Low levels of the attractive Hellmann potential, bounded by tangent power laws

In the continuum in three dimensions, H = −½∇² + V(r) in atomic units, with V(r) = −(1 + 0.5e^(−r))/r. A level (n,ℓ) has n radial nodes and angular momentum ℓ. Bound (0,0), (0,1), (1,0), (0,2), (1,1), (0,3), (2,0), (1,2) and (2,1), with errors relative to each level's binding energy.

Bounds are rounded outwards (lower ones down, upper ones up). Errors and gaps come from the printed numbers.

Here V′ = 1/r² + 0.5(1 + r)e^(−r)/r² is positive, and V″ = −2/r³ − 0.5(2 + 2r + r²)e^(−r)/r³. If V is a convex function of h(r), each tangent c + a h lies below V and bounds every level from below, by min–max. Concavity gives upper bounds. Any contact radius t is valid. The tables round the best t, and give the tangent's a and c, the level in the potential a h, and the bound that results. Errors are measured from the middle of the node count's intervals, in the last table.

For h = −1/r, rV″ + 2V′ = −0.5e^(−r) is negative, so V is concave in h. Then a = 1 + 0.5(1 + t)e^(−t) and c = 0.5e^(−t). The Coulomb levels give E ≤ c − 0.5a²/N², with N = n + ℓ + 1. This is best where t³V′ = t + 0.5t(1 + t)e^(−t) equals N².
level | N | t | a | c | level of a h | upper | error
(0,0) | 1 | 0.7 | 1.4221 | 0.2483 | −1.0112 | −0.762 | 4.8%
(0,1) | 2 | 3.8 | 1.05369 | 0.01119 | −0.13878 | −0.1275 | 5.1%
(1,0) | 2 | 3.8 | 1.0537 | 0.0112 | −0.1388 | −0.127 | 16%
(0,2) | 3 | 9 | 1.00062 | 0.000062 | −0.055624 | −0.05556 | 0.42%
(1,1) | 3 | 9 | 1.0006 | 0.00006 | −0.05562 | −0.0555 | 4.6%
(0,3) | 4 | 16 | 1.000001 | 0.00000006 | −0.03125006 | −0.0312500 | 0.015%
(2,0) | 3 | 9 | 1.0006 | 0.00006 | −0.05562 | −0.0555 | 11%
(1,2) | 4 | 16 | 1.000001 | 0.0000001 | −0.0312501 | −0.03125 | 0.40%
(2,1) | 4 | 16 | 1.000 | 6×10⁻⁸ | −0.03125 | −0.0312 | 3.5%

For h = −1/r^(3/2), rV″ + 5V′/2 = 0.5/r² − 0.25(1 + 2r)(r − 1)e^(−r)/r² is positive, so V is convex in h. Then a = 2√t/3 + √t (1 + t)e^(−t)/3 and c = (2t − 1)e^(−t)/(6t) − 1/(3t). By scaling, E ≥ c + 0.5ε(2a)⁴, where ε is a node-count bound for −∇² − 1/r^(3/2).
level | ε | t | a | c | level of a h | lower | error
(0,0) | −0.29863 | 0.49 | 0.67966 | −0.6844 | −0.5098 | −1.195 | 49%
(0,1) | −0.0026538 | 3.1 | 1.2822 | −0.0949 | −0.0574 | −0.153 | 14%
(1,0) | −0.011156 | 1.7 | 1.0836 | −0.1531 | −0.1230 | −0.277 | 83%
(0,2) | −0.00019705 | 8.1 | 1.899987 | −0.0410573 | −0.0205432 | −0.0617 | 11%
(1,1) | −0.00043492 | 6.2 | 1.6721 | −0.05314 | −0.02720 | −0.0804 | 38%
(0,3) | −0.000032362 | 14.8 | 2.5647 | −0.02252 | −0.01120 | −0.0338 | 8.1%
(2,0) | −0.0014003 | 4 | 1.3944 | −0.07799 | −0.04235 | −0.1204 | 92%
(1,2) | −0.000055882 | 12.4 | 2.3476 | −0.02688 | −0.01358 | −0.0405 | 29%
(2,1) | −0.00011355 | 9.8 | 2.0876 | −0.03400 | −0.01725 | −0.0513 | 59%

From below, V ≥ −1.5/r gives E ≥ −1.125/N²: −1.125 for (0,0), −0.282 for (0,1), −0.282 for (1,0), −0.1250 for (0,2), −0.1250 for (1,1), −0.0704 for (0,3), −0.1250 for (2,0), −0.0704 for (1,2) and −0.0704 for (2,1).

A validated node count gives the true levels. They are shown with the gap between the best bounds above, the uncertified mean radius, and the local power 1 + rV″/V′ there:
level | E between | envelope gap | ⟨r⟩ | power
(0,0) | −0.8008 and −0.8007 | 45% | 1.08 | −1.15
(0,1) | −0.13440 and −0.13439 | 19% | 4.57 | −1.11
(1,0) | −0.1511 and −0.1510 | 99% | 5.00 | −1.08
(0,2) | −0.055794 and −0.055793 | 11% | 10.4 | −1.00
(1,1) | −0.05819 and −0.05818 | 43% | 11.9 | −1.00
(0,3) | −0.03125481 and −0.03125479 | 8.2% | 18.0 | −1.00
(2,0) | −0.06267 and −0.06266 | 104% | 12.0 | −1.00
(1,2) | −0.031375 and −0.031374 | 29% | 20.9 | −1.00
(2,1) | −0.032340 and −0.032339 | 62% | 22.2 | −1.00

Of the eight steps between these levels in order of energy, the envelopes prove (0,0) < (1,0), (0,1) < (2,0) and (0,2) < (2,1). Concavity in −1/r itself (Baumgartner–Grosse–Martin) puts (1,0) below (0,1), (1,1) below (0,2), (2,0) below (1,1), (1,2) below (0,3) and (2,1) below (1,2), in fact by 0.017, 0.0024, 0.0045, 0.00012 and 0.00097.